Do 3pσ and 4fσ cross in FB¹³⁺?

An electron in ℝ³ has H = −½Δ − 9/r_A − 5/r_B in atomic units, with A and B fixed R apart. In ξ = (r_A+r_B)/R and η = (r_B−r_A)/R, the level 3pσ has axial angular momentum m = 0, one node in ξ and one node in η, and 4fσ has m = 0, no node in ξ and 3 nodes in η (the names are those of the united atom). Are their energies E(R) ever equal?

Bounds are rounded outwards (lower ones down, upper ones up). The column "apart by at least" and the percentage come from the printed bounds.

3pσ starts from charge 14's 3p as −98/9 − (392/9)R². 2sσ and 3pσ never cross, so at large R they end at −81/8 (n = 2 on A) and −9/2 (n = 3 on A), 3pσ with parabolic numbers n₁ = 1, n₂ = 1. There it is about −9/2 − 5/R.
4fσ starts from charge 14's 4f as −49/8 − (7/8)R². 1sσ, 2pσ, 3dσ and 4fσ never cross, so at large R they end at −81/2 (n = 1 on A), −25/2 (n = 1 on B), −81/8 (n = 2 on A) and −9/2 (n = 3 on A), 4fσ with parabolic numbers n₁ = 0, n₂ = 2. There it is about −9/2 − 5/R − 5/R².
These series put 3pσ lower at small R and 4fσ lower at large R.

With E = −2p²/R², 2r_Ar_B(H−E) is the sum of X = −∂(ξ²−1)∂ + p²(ξ²−1) − 14Rξ on ξ > 1 and Y = −∂(1−η²)∂ + p²(1−η²) − 4Rη on |η| < 1. 3pσ pairs X's second eigenvalue α with Y's second β, and 4fσ the lowest with the fourth. As α + β grows with p and vanishes at the level, a level is above a trial energy exactly when its α + β > 0 there. On Laguerre and Legendre series, X and Y are diagonal plus a sum of squares. Dropping the squares beyond a cut gives exact floors under α and β, and zeroing the coefficients beyond it gives ceilings.
At R = 1 and p = 2, 3pσ has α ≤ −7.3 and β ≤ 5.2, so α + β ≤ −2.1; 4fσ has α ≥ −13.7 and β ≥ 14.1, so α + β ≥ 0.4. So 3pσ < −2(2/1)² < 4fσ.
At R = 1.5 and p = 3.1, 3pσ has α ≥ −8 and β ≥ 9, so α + β ≥ 1; 4fσ has α ≤ −17.7 and β ≤ 17.4, so α + β ≤ −0.3. So 4fσ < −2(3.1/1.5)² < 3pσ.
Hence they cross between 1 and 1.5. At 1.5, cuts at N Laguerre and L Legendre terms give:
N | L | 4fσ | 3pσ | apart by at least | time
3 | 5 | [−10.4, −8.4] | [−8.1, −7.8] | 0.3 | 5 ms
3 | 7 | [−8.934, −8.848] | [−7.915, −7.907] | 0.933 | 5 ms

Bisecting [1, 1.5], with cuts that enclose each level to 1/30 of their difference before rounding:
R | 3pσ | 4fσ | lower | N, L (each the larger of the two levels')
1.2 | [−8.72, −8.70] | [−8.22, −8.21] | 3pσ | 3, 8
1.4 | [−8.17, −8.15] | [−8.72, −8.71] | 4fσ | 3, 8
1.3 | [−8.420, −8.419] | [−8.500, −8.497] | 4fσ | 4, 8
1.25 | [−8.57, −8.56] | [−8.37, −8.36] | 3pσ | 3, 8
1.28 | [−8.476, −8.475] | [−8.447, −8.446] | 3pσ | 4, 9
1.29 | [−8.448, −8.447] | [−8.473, −8.472] | 4fσ | 4, 9
1.285 | [−8.4614, −8.4613] | [−8.4597, −8.4596] | 3pσ | 4, 10
1.288 | [−8.453, −8.452] | [−8.468, −8.467] | 4fσ | 4, 9
A crossing lies in [1.285, 1.288], a range of 0.23%. The product RE falls as R grows, by the virial theorem, so the energy there is between 1.288×(−8.4529)/1.285 ≥ −8.473 and 1.285×(−8.4613)/1.288 ≤ −8.441, using long cuts for 3pσ's floor at 1.288 and its ceiling at 1.285.

There, uncertified, 3pσ has kinetic energy 4.83, ⟨ξ⟩ = 1.62 and ⟨η⟩ = −0.29 in its eigenfunctions of X and Y, and 4fσ has 11.77, 1.33 and −0.09, so the slopes differ by 6.94/1.29 ≈ 5.4. Both have m = 0, yet the non-crossing rule fails, because α is a further conserved quantity: about −7.28 for 3pσ and −15.8 for 4fσ.

Since RE falls, on a stretch [x, y] the difference 3pσ − 4fσ is at least (y × 3pσ's floor at y − x × 4fσ's ceiling at x)/y:
on [2.47, 3], (2.47×8 − 3×6.2)/3 ≥ 0.386;
on [2.03, 2.47], (2.03×8.7 − 2.47×6.5)/2.47 ≥ 0.650;
on [1.76, 2.03], (1.76×8.9 − 2.03×7)/2.03 ≥ 0.716;
on [1.5, 1.76], (1.5×8.8 − 1.76×7.4)/1.76 ≥ 0.100.
That excludes a crossing from 1.5 to 3.